Replacing the long-range repulsion in a C₁₁H₁₁ radical with one square by a short-range lower bound

The molecule is C₁₁H₁₁, with the SMILES [CH2]C(=C)C=CC(=C)C1=CC=C1. Its 11 carbons, numbered in that order, have one π orbital each, and the 11 bonds are 1–2–3, 4–5–6–7, 8–9–10–11, 2–4, 6–8 and 8–11. The Hamiltonian is H = −t Σ hᵢⱼ + U Σ nᵢ↑nᵢ↓ + Σ Vᵢⱼ(nᵢ − 1)(nⱼ − 1), where hᵢⱼ = Σσ (c†ᵢσ cⱼσ + h.c.) hops along a bond. Here t = 2.4 eV and U = 11.26 eV. The geometry is idealized as flat, with bonds of 1.4 Å, regular rings, radial bonds from the rings and 120° angles in the chains; 1–2–4–5, 2–4–5–6, 4–5–6–8 and 5–6–8–9 are trans. The last sum has each pair of atoms once. At r Å apart, Vᵢⱼ is Ohno's form U/√(1 + (Ur/14.4)²) rounded to 0.01 eV, which at the shortest distances gives 7.59 eV at 1.40 Å, 6.11 eV at 1.98 Å and 5.25 eV at 2.425 Å.

E₀ is the lowest energy of this finite Pariser–Parr–Pople model with 11 π electrons. How much of the repulsion can a short-range model keep, while staying below it as an operator?

Bounds are rounded outwards (lower ones down, upper ones up), and the uniform repulsion W is rounded down. Errors come from the printed numbers.

Up to one-body terms the repulsion is ½Σᵢⱼ Vᵢⱼnᵢnⱼ, with Vᵢᵢ = U. Some of its rows are:
atom 1: 11.26, 7.59, 5.25, 5.25, 3.67, 2.87, 2.77, 2.31, 1.91, 1.79, 2.10
atom 2: 7.59, 11.26, 7.59, 7.59, 5.25, 3.67, 3.28, 2.87, 2.27, 2.13, 2.60
atom 3: 5.25, 7.59, 11.26, 5.25, 4.68, 3.28, 2.77, 2.77, 2.19, 2.15, 2.68
atom 4: 5.25, 7.59, 5.25, 11.26, 7.59, 5.25, 4.68, 3.67, 2.79, 2.50, 3.08
atom 5: 3.67, 5.25, 4.68, 7.59, 11.26, 7.59, 5.25, 5.25, 3.60, 3.24, 4.30
atom 6: 2.87, 3.67, 3.28, 5.25, 7.59, 11.26, 7.59, 7.59, 4.99, 3.98, 4.99

Put xᵢ = nᵢ − 1, so that Σxᵢ = 0; all eigenvalues below are on such neutral vectors. If V − W is positive semidefinite on them, dropping ½x·(V − W)x can only lower the energy. This is Onsager's argument, and it leaves the repulsion W and a one-body potential. The simpler model's ground state, tried in the full H, also gives an upper bound. A uniform on-site W can be as large as V's least eigenvalue, 1.751 eV, whose charge pattern is (0.03, −0.13, 0.06, 0.19, −0.31, 0.54, −0.21, −0.54, 0.29, −0.22, 0.30). With W = 1.75 eV, the dropped term's mean in H's numerical ground state is spread over V's eigenvectors as follows.

eigenvalue v | ⟨x²⟩ along it | ½(v − 1.75)⟨x²⟩
1.751 | 0.5864 | 0.0003
2.109 | 0.5964 | 0.107
2.636 | 0.4816 | 0.213
3.705 | 0.4596 | 0.449
4.789 | 0.3007 | 0.457
5.303 | 0.3020 | 0.537
5.925 | 0.2382 | 0.497
7.035 | 0.1981 | 0.523
12.462 | 0.0889 | 0.476
22.261 | 0.0312 | 0.320

A small semidefinite program then chooses, for each of three ranges, a W that is positive semidefinite on neutral vectors and makes that mean nearly least, and V − W ⪰ 0 is checked exactly after rounding. The table has each entry where some W isn't 0.

atom or pair | V | W on-site | W up to one bond | W up to two bonds
1 | 11.26 | 6.14 | 4.42 | 8.35
2 | 11.26 | 0.32 | 5.73 | 7.76
3 | 11.26 | 5.23 | 6.41 | 7.42
4 | 11.26 | 2.60 | 3.82 | 5.79
5 | 11.26 | 1.62 | 2.46 | 4.03
6 | 11.26 | 0.74 | 5.17 | 4.36
7 | 11.26 | 3.90 | 6.73 | 5.49
8 | 11.26 | 1.03 | 2.29 | 6.67
9 | 11.26 | 2.30 | 4.05 | 6.31
10 | 11.26 | 1.96 | 6.87 | 8.52
11 | 11.26 | 2.63 | 5.05 | 7.23
1–2 | 7.59 | 0 | 1.96 | 4.61
2–3 | 7.59 | 0 | 2.53 | 4.04
2–4 | 7.59 | 0 | 1.68 | 3.46
4–5 | 7.59 | 0 | 0.20 | 1.49
5–6 | 7.59 | 0 | 1.13 | 1.66
6–7 | 7.59 | 0 | 2.63 | 1.47
6–8 | 7.59 | 0 | 1.14 | 2.17
8–9 | 7.59 | 0 | −0.04 | 3.03
8–11 | 7.59 | 0 | 0.44 | 3.49
9–10 | 7.59 | 0 | 2.03 | 3.97
10–11 | 7.59 | 0 | 2.64 | 4.50
1–3 | 5.25 | 0 | 0 | 2.24
1–4 | 5.25 | 0 | 0 | 1.98
2–5 | 5.25 | 0 | 0 | 0.51
3–4 | 5.25 | 0 | 0 | 1.30
4–6 | 5.25 | 0 | 0 | 0.15
5–7 | 5.25 | 0 | 0 | 0.09
5–8 | 5.25 | 0 | 0 | 0.64
6–9 | 4.99 | 0 | 0 | −0.18
6–11 | 4.99 | 0 | 0 | 0.40
7–8 | 5.25 | 0 | 0 | 0.68
8–10 | 6.11 | 0 | 0 | 2.64
9–11 | 6.11 | 0 | 0 | 2.11

Each interacting model's energy is certified by Barta's inequality in Lieb's cone of spin-reflection-positive states, in about 2.2 s. The best determinant found gives −20.098 eV, which is 1.122 eV above the last row's upper bound. Errors are measured from that bound, as shares of this correlation energy.

W | largest eigenvalue of V − W | dropped term's mean in H's state | Σ⟨nᵢ↑nᵢ↓⟩ in the simpler model | E₀ ≥ | E₀ ≤ | lower bound's error
none (Hartree) | 22.26 | 6.453 | degenerate | −29.448 | – | 733%
uniform on-site | 20.51 | 3.579 | 2.08 | −25.519 | −20.268 | 383%
on-site | 19.76 | 2.699 | 1.93 | −24.438 | −20.517 | 287%
up to one bond | 14.74 | 0.983 | 1.75 | −22.314 | −21.076 | 98%
up to two bonds | 6.18 | 0.532 | 1.69 | −21.782 | −21.187 | 50%
all of V | 0.00 | 0.000 | 1.64 | −21.221 | −21.220 | –

Cutting V off in the fluctuations x, while keeping the one-body potential, isn't safe. Taking U alone or U and the bonds' Vᵢⱼ as W leaves least eigenvalues of −9.51 and −10.32 eV in V − W, and gives energies of about −12.710 and −29.964 eV, the first of which is above E₀.